Two-sided bounds on the detachment energies of thiocyanate

Thiocyanate, NCS⁻, is linear, in the order N–C–S along z. It has N–C = 1.18 Å and C–S = 1.66 Å. Ĥ is the Coulomb Hamiltonian of 10 electrons (20 more are frozen) in 9 orbitals: 9σ² 2π⁴ 3π⁴ of Hartree–Fock (RHF) in aug-cc-pVDZ, and the 4 virtual combinations closest to the STO-3G space. Its rounded integrals define a finite-basis problem, not the continuum one. Energies are in eV, with totals counted from E(RHF) = −489.914 Eh. The Fock levels are 9σ −9.10 (56% on N), 2π −8.21 (46% on C), 3π −3.84 (76% on S), 4π 14.25 (54% on C), 10σ 16.63 (55% on S) and 11σ 36.83 (52% on C). Percentages are uncertified weights of orbitals on atoms and, below, of vectors in excitations i → a of the RHF determinant (only the largest are listed).

ψ is the lowest of 1386 ¹A₁ states (in C₂v). Bound the vertical detachment energies I₁ ≤ I₂ ≤ …, counted within each symmetry, to ²B₂ and ²A₁ states of NCS in the same orbitals, with trial spaces of up to n + 1 holes and n particles (1h, 2h1p, …) and sharp floors under higher levels. Bounds are rounded outwards. Widths are taken from the printed bounds; other table entries, intermediate steps and diagnostics use unrounded values.

As exceptions, the intervals for I + ε and comparisons between bounds come from the printed numbers. In the tables, the Ritz value θ₁ is an upper bound, and so is rounded up.

A converged Temple bound fixes ψ's energy at −2.4469. Counted from there, Ritz values θ_j are upper bounds on I_j. Let W be the Gram matrix of their residuals, with W₁₁ = σ₁². Let β_m be level m + 1, rounded down after an untimed diagonalization and proved by a Cholesky factorization, so that I_(m+1) ≥ β_m. If θ_m < β_m, the eigenvalues of the m×m matrix θ_j δ_jk − W_jk/√((β_m − θ_j)(β_m − θ_k)) are lower bounds on I₁ to I_m (Lehmann; Temple for m = 1).

²B₂ has 2212 states, beginning with 92% 3π hole, 80% 2π hole, 50% 3π² → 4π and 58% 3π² → 4π, and β₁ = 7.32, β₂ = 11.38 and β₃ = 12.04. The bare 3π hole has θ = 3.838 + 2.447, and 14% of its variance is from 2h1p terms; its largest part is 38% 2π² 3π → 4π². At 3h2p, θ₁ = 3.621, θ₂ = 7.586, W₁₁ = 10.25, W₂₂ = 12.10 and |W₁₂| = 0.2747. Temple gives I₁ ≥ 3.621 − 10.25/(7.32 − 3.621) ≈ 0.84. For m = 2 the diagonal is 3.621 − 10.25/7.759 = 2.30 and 7.586 − 12.10/3.794 = 4.40, and the coupling 0.2747/√(7.759×3.794) = 0.0506, so I₁ ≥ 2.29 and I₂ ≥ 4.39.
space | size | ms | θ₁ | σ₁ | I₁ ≥ (m = 1) | I₁ ≥ (m = 2) | I₁ ≥ (m = 3) | I₂ without β₁
1h | 2 | 9 | 6.29 | 10.5 | −101 | −120 | – | [−14.92, 10.66]
2h1p | 27 | 13 | 5.57 | 9.43 | −45.20 | −23.14 | – | [−7.76, 9.06]
3h2p | 203 | 16 | 3.63 | 3.20 | 0.84 | 2.29 | – | [4.39, 7.59]
4h3p | 728 | 57 | 3.55 | 2.54 | 1.83 | 2.66 | 2.73 | [6.62, 7.38]
5h4p | 1484 | 420 | 3.459 | 0.429 | 3.410 | 3.434 | 3.436 | [7.284, 7.324]
6h5p | 2009 | 1300 | 3.4568 | 0.226 | 3.4435 | 3.4502 | 3.4507 | [7.3158, 7.3216]
At 6h5p, m = 3 is 2.2 times as tight as Temple.

²A₁ has 2212 states, beginning with 91% 9σ hole, 87% 3π² → 10σ, 83% 3π² → 10σ and 91% 2π 3π → 10σ, and β₁ = 13.48, β₂ = 14.17 and β₃ = 16.46. The bare 9σ hole has θ = 9.103 + 2.447, and 10% of its variance is from 2h1p terms; its largest part is 44% 9σ 2π² → 4π². At 3h2p, Temple gives I₁ ≥ 9.185 − 3.580²/(13.48 − 9.185) ≈ 6.20.
space | size | ms | θ₁ | σ₁ | I₁ ≥ (m = 1) | I₁ ≥ (m = 2) | I₁ ≥ (m = 3)
1h | 1 | 4 | 11.55 | 9.74 | −37.64 | – | –
2h1p | 27 | 13 | 10.99 | 8.59 | −18.58 | – | –
3h2p | 201 | 15 | 9.19 | 3.58 | 6.20 | – | −41.58
4h3p | 731 | 61 | 9.01 | 1.75 | 8.31 | −6.99 | 8.58
5h4p | 1481 | 510 | 8.958 | 0.559 | 8.888 | 8.897 | 8.915
6h5p | 2011 | 1300 | 8.9537 | 0.0695 | 8.9525 | 8.9527 | 8.9530
At 5h4p, m = 3 is 1.6 times as tight as Temple. At 4h3p, m = 2 is 23 times looser than Temple.

The best bounds, including those from β, compare with Koopmans' theorem (ε is the Fock level, as rounded) as follows, for the distinct tabulated levels enclosed to within 2 eV:
state | largest part | I | width/I | Koopmans' −ε | I + ε
1 ²B₂ | 92% 3π hole | [3.4507, 3.4568] | 0.18% | 3.84 | [−0.3893, −0.3832]
2 ²B₂ | 80% 2π hole | [7.32, 7.3216] | 0.022% | 8.21 | [−0.8900, −0.8884]
1 ²A₁ | 91% 9σ hole | [8.9530, 8.9537] | 0.0078% | 9.10 | [−0.1470, −0.1463]